Heat-bath dynamics of a lattice gas with excluded distances

Each site of an infinite chain is empty (0) or holds a particle (1). There may be no pair of particles at distance 2. A configuration's weight has a factor 3 for each pair of particles at distance 1. At rate 1 each site is redrawn given all the others. Bound the generator's gap Δ in equilibrium.

All bounds are rounded outwards (lower ones down, upper ones up). The percentage width comes from the printed bounds, as does the percentage after “at least”, which is rounded down.

Minus the generator is H = Σhᵢ, with projectors hᵢ = 1 − (conditional average over site i). In each context, with a dot for that site, the odds of 0:1 are
1:1 in 00·00
1:3 in 00·10 01·00
Elsewhere its value is forced.
The moves connect all fillings of 3 or more sites, so only constants are invariant.

Path coupling gives Δ ≥ κ if a one-site difference between two copies always heals faster, by κ, than it spreads. It spreads to a neighbour at the difference of that neighbour's two flip rates. The worst contexts, one for each net rate:
context | healing rate | spreading rates at offsets −2,−1,1,2 | net
1000·0001 | 1 | 0, 1/4, 1/4, 0 | 1/2
0000·0011 | 1 | 1/2, 1/4, 0, 0 | 1/4
0000·0001 | 1 | 1/2, 1/4, 1/4, 0 | 0
0000·0000 | 1 | 1/2, 1/4, 1/4, 1/2 | −1/2
0001·0010 | 1 | 3/4, 1/4, 0, 3/4 | −3/4
So it fails.

H² is H plus anticommutators, and only nearby ones can be negative. They obey {hᵢ,hⱼ} ≥ −c(hᵢ + hⱼ), with c the largest canonical correlation below 1 between the two sites, given the rest. The leading cases at each distance, one for each nonzero value:
context | joint weights | c²
00··00 | [[1,1], [1,3]] | 2²/(2·4·2·4) = 1/16
00·0·00 | [[1,1], [1,0]] | 1²/(2·1·2·1) = 1/4
00·0·10 | [[1,3], [1,0]] | 3²/(4·1·2·3) = 3/8
00·1·00 | [[1,3], [3,0]] | 9²/(4·3·4·3) = 9/16
So c ≤ 1/4 and 3/4 at distances 1 and 2: H² ≥ (1 − 2Σc)H has coefficient −1 and fails.

The transfer matrix on 00, 01, 10, 11 is [[1,1,0,0], [0,0,1,3], [1,0,0,0], [0,0,1,0]]. From (x + 1)(x³ − 2x² + 2x − 3) = 0 its top eigenvalue is 1.811, with left vector (1, 0.5523, 0.8105, 0.9152) and right (1, 0.8105, 0.5523, 0.3051). Unrounded, these give P(000) = 0.25400, P(001) = 0.20587, P(010) = 0.07748, P(011) = 0.12839, P(100) = 0.20587, P(110) = 0.12839.

Upper bounds. A test function Σₓe^(ikx)uₓ gives Δ ≤ f/S, its Dirichlet form over its variance, per site. Below, [w] is 1 where the string w occurs and 0 elsewhere. For u = [0] at k = π/2, f sums probability × rate × |change|² over one direction of each move that contributes: (1→0)1 0.128 × 1/4 × 1; 0(1→0)0 0.0775 × 1/2 × 1; 1(1→0) 0.128 × 1/4 × 1. S is the Fourier sum of the covariances at all distances, and both come from unrounded values. The best few distinct bounds from each length of string, with k the best multiple of π/2 or π/3 for each u:
u | mean | covariance at distance 0, 1, … | k | S | f | Δ ≤
[0] | 0.666 | 0.223, 0.0167, −0.112 | π/2 | 0.648 | 0.103 | 0.159
[00] | 0.460 | 0.248, 0.0425, −0.0712 | π/2 | 0.534 | 0.142 | 0.266
[01] | 0.206 | 0.163, −0.0424, −0.0424 | π/2 | 0.370 | 0.103 | 0.279
[001] | 0.206 | 0.163, −0.0424, −0.0424 | π/2 | 0.370 | 0.103 | 0.279
[011] | 0.128 | 0.112, −0.0165, −0.0165 | π/2 | 0.206 | 0.0642 | 0.312
[0011] | 0.128 | 0.112, −0.0165, −0.0165, −0.0165 | π/2 | 0.206 | 0.0642 | 0.312
Optimizing u on 3, 4, 5, 7, 9 sites (2, 3, 6, 15, 40 parameters, 0.06 s) gives Δ ≤ 0.149, 0.149, 0.1300, 0.1295, 0.1294 at k = 23π/48.

Lower bounds. Let εₘ be the least nonzero level of m consecutive terms with the worst fixed boundary. Terms more than 2 apart commute, so their products are ≥ 0, and ‖h‖ ≤ 1. Squaring the block and adding its translates, as Knabe did, then gives Δ ≥ (mεₘ − 2²)/(m − 2), which no length below makes positive. A semidefinite program also finds a γ for which H² − γH splits into positive m-term pieces and positive distant products, so Δ ≥ γ.
m | largest matrix | εₘ ≥ | that boundary | unknowns in the program | γ | seconds
3 | 6 | 1/4 | 01…10 | 12 | fails (≈ −0.39) | 0.02
4 | 9 | 0.2655 | 00…00 | 43 | fails (≈ −0.35) | 0.02
5 | 15 | 0.2305 | 00…10 | 130 | 0.0496 | 0.09
6 | 25 | 0.2061 | 00…00 | 371 | 0.0599 | 0.1
7 | 40 | 0.2001 | 01…10 | 1020 | 0.1212 | 0.5
8 | 64 | 0.1868 | 00…00 | 2754 | 0.1267 | 4
9 | 104 | 0.1856 | 00…00 | 7344 | 0.1280 | 42

So 0.1280 ≤ Δ ≤ 0.1294, a width of 1.1% of the upper bound. The level ε₉ exceeds Δ by at least 43%.